Weighted clusters for a compass–Γ-type model on a 3/8-depleted body-centred cubic lattice, K = (−1, −1), Γ = 0.2

Spins 1/2 with Pauli matrices σ = (X, Y, Z) sit on an infinite body-centred cubic lattice with 3/8 of its sites removed. Its 3D cell has five sites (A1, A2, B1, B2, C), and B1(0,1,0) is B1 shifted by (0,1,0) cells. Each cell's twelve bonds form two symmetry classes:
class 1, K₁ = −1: x-bonds A1–B1, A1–B2, A2–B1, A2–B2; y-bonds A1–B1(0,1,0), A1–B2(−1,−1,−1), A2–B1(1,1,1), A2–B2(0,−1,0) (making sheets)
class 2, K₂ = −1: x-bonds A1–C(−1,0,0), A2–C(0,0,1); y-bonds A1–C, A2–C (making sheets)
H = Σ K σᵞᵢσᵞⱼ + Γ Σ (σᵅᵢσᵝⱼ + σᵝᵢσᵅⱼ) counts each bond once, with Γ = 0.2. Here γ is the bond's own axis, and α and β are the other two. Bound the ground-state energy per site, e.

Bounds are rounded outwards (lower ones down, upper ones up). Gaps and percentages come from the printed numbers.

Let k₁, k₂ be the means of ⟨σᵞσᵞ⟩ over each class and g₁, g₂ those of ⟨σᵅσᵝ + σᵝσᵅ⟩ over each class. Then e = −1.6 k₁ − 0.8 k₂ + 0.32 g₁ + 0.16 g₂. A symmetry that permutes the bonds' axes permutes X, Y and Z with them, by a rotation that includes time reversal if the permutation is odd. One bond is diagonal in Bell states, with levels 1, 1, −1.4, −0.6. Term by term, e ≥ −(12/5) × 1.4 = −3.3600.

Any state bounds e from above. These repeat a unit along the given cell vectors, perhaps with commuting or disjoint gates on top, so that interval arithmetic can evaluate them on the infinite lattice.
optimized unit | repeated by | e ≤
five unentangled spins | (1,0,0) (0,1,0) (0,0,1) | −1.2893
five spins with 12 commuting gates exp(−iθSᶻSᶻ), one a bond, in local axes | (1,0,0) (0,1,0) (0,0,1) | −1.3996
one 15-site cluster | (1,1,3) (1,0,0) (0,1,0) | −1.4018
one 15-site cluster joined by three 4-site and one 3-site gate | (1,1,−1) (1,0,1) (0,1,1) | −1.4602

For Anderson's cluster bound, spread one cell's total couplings, −8 for k₁, −4 for k₂, 1.6 for g₁ and 0.8 for g₂, over the matching terms in a cluster, to make an operator W. Averaged over its symmetry copies, ⟨W⟩ = 5e in the ground state, so e ≥ λ/5 for its lowest eigenvalue λ. The weights can be tuned, and other terms added with weights that cancel over equivalent places, since neither changes that average. These are five of 38 clusters tried with tuned weights, each the best trade-off of bound and simplicity in its size range, except IV, picked as a weaker contrast:
I, a class-1 square with one of its twelve neighbours: A1, B2, A2(0,1,0), B1(0,1,0), C(−1,0,0)
II, a class-2 bond with five of its eight neighbours: A1, C(−1,0,0), A2(−1,0,0), B1(0,1,0), B2(−1,−1,−1), B1, B2
III, a class-1 square with four of its twelve neighbours: A1, B2, A2(0,1,0), B1(0,1,0), C(−1,0,0), A2(−1,0,−1), B2(−1,−1,−1), C
IV, a class-1 square with two of its eleven neighbours and two further sites: A1, B1, A2, B2, C(−1,0,0), C(0,0,1), A1(0,0,1), A2(−1,0,0)
V, a class-2 bond with seven of its eight neighbours and two further sites: A1, C(−1,0,0), A2(−1,0,−1), A2(−1,0,0), C, B1(0,1,0), B2(−1,−1,−1), B1, B2, A2(0,1,0), A2(−1,−1,−1)

The table has certified lower bounds on e, with the number of free weights in brackets. The gap is from a row's best bound to the best trial state's energy, relative to that energy's magnitude, 1.4602.
cluster | sites | bonds by class | equal weights | tuned weights | added pair terms | added four-site terms | gap | seconds
I | 5 | 4+1 | −2.1007 | −1.9273 (6) | −1.9131 (40) | −1.9059 (97) | 31% | 0.6
II | 7 | 4+2 | −1.9519 | −1.8107 (4) | −1.7450 (37) | not run | 20% | 0.6
III | 8 | 7+3 | −1.8968 | −1.7455 (16) | −1.6985 (150) | not run | 16% | 12
IV | 8 | 4+4 | −2.4028 | −2.2752 (2) | −2.2709 (33) | not run | 56% | 0.7
V | 11 | 10+4 | −1.8155 | −1.6475 (14) | not run | not run | 13% | 11
On V, tuned weights close 47% of the gap from −1.8155. The 7 sites of II beat the 8 of IV by 0.5259.

Number the sites of V from 1 to 11. Each row's terms share its weight evenly.
for | terms | equal weight | mean in a ground state of that W | tuned weight
k₁ | 1–6, 1–7 | −1.6 | 0.728 | −2.7
k₁ | 1–8, 1–9 | −1.6 | 0.333 | −2.44
k₁ | 3–6, 3–7 | −1.6 | 0.793 | −0.37
k₁ | 6–10, 7–11 | −1.6 | 0.394 | −1.38
k₁ | 8–11, 9–10 | −1.6 | 0.817 | −1.11
k₂ | 1–2 | −1 | 0.352 | −1.65
k₂ | 1–5 | −1 | 0.824 | −1.09
k₂ | 2–3 | −1 | 0.414 | −0.47
k₂ | 2–4 | −1 | 0.794 | −0.79
g₁ | 1–6, 1–7 | 0.32 | −0.294 | 0.77
g₁ | 1–8, 1–9 | 0.32 | −0.340 | 0.7
g₁ | 3–6, 3–7 | 0.32 | −0.480 | 0.06
g₁ | 6–10, 7–11 | 0.32 | −0.656 | 0.04
g₁ | 8–11, 9–10 | 0.32 | −1.718 | 0.03
g₂ | 1–2 | 0.2 | −0.456 | 0.45
g₂ | 1–5 | 0.2 | −0.565 | 0.3
g₂ | 2–3 | 0.2 | −0.603 | 0.03
g₂ | 2–4 | 0.2 | −1.738 | 0.02
Equal weights let k₁ be 0.333 on 1–8 but 0.817 on the equivalent 8–11. Tuning gives these two terms the weights −1.2 and −0.56, and both means become 0.553 in a mixture of the tuned W's lowest states. With these rounded weights, interval Cholesky factorization proves W ≥ −8.2376, so e ≥ −1.6476. The table's −1.6475 comes from a separate certificate, with the weights tuned to seven decimals.

The best lower bound is the table's entry for V with tuned weights, whose certificate isn't printed. So −1.6475 ≤ e ≤ −1.4602, which is 0.1709 to 0.3582 below the unentangled state's −1.2893. Diagonalizing 10 sites with periods (1,1,0) (1,0,1) (0,1,1) gives an uncertified −1.5306.
uncertified mean | optimum of cluster V | best trial state | difference × coefficient in e
k₁ | 0.5533 | 0.4906 | 0.1003
k₂ | 0.5853 | 0.4789 | 0.0851
g₁ | −0.5897 | −0.6080 | −0.0059
g₂ | −0.6575 | −0.6095 | 0.0077
The last column adds up to 0.1872, which differs from cluster V's gap of 0.1873 owing to rounding.

Retuning cluster III, without added terms, at other values of Γ gives these bounds, beside its uncertified means:
Γ | e ≥ | k₁ | k₂ | g₁ | g₂
−0.4 | −2.0970 | 0.55 | 0.59 | 0.77 | 0.79
−0.2 | −1.7455 | 0.58 | 0.63 | 0.62 | 0.76
0 | −1.5183 | 0.61 | 0.67 | 0.0002 | 0.001
0.4 | −2.0970 | 0.55 | 0.59 | −0.77 | −0.79
0.6 | −2.4856 | 0.52 | 0.54 | −0.87 | −0.80
1 | −3.3402 | 0.47 | 0.45 | −0.94 | −0.89
Used as a trial state at another Γ, the original ground state has energy e + (1.6 g₁ + 0.8 g₂)(Γ − 0.2), which can't be below that row's bound. Since e ≤ −1.4602, Γ = 1 gives 1.6 g₁ + 0.8 g₂ ≥ (−3.3402 + 1.4602)/0.8 ≥ −2.350 and Γ = 0 gives 1.6 g₁ + 0.8 g₂ ≤ (−1.5183 + 1.4602)/(−0.2) ≤ 0.291.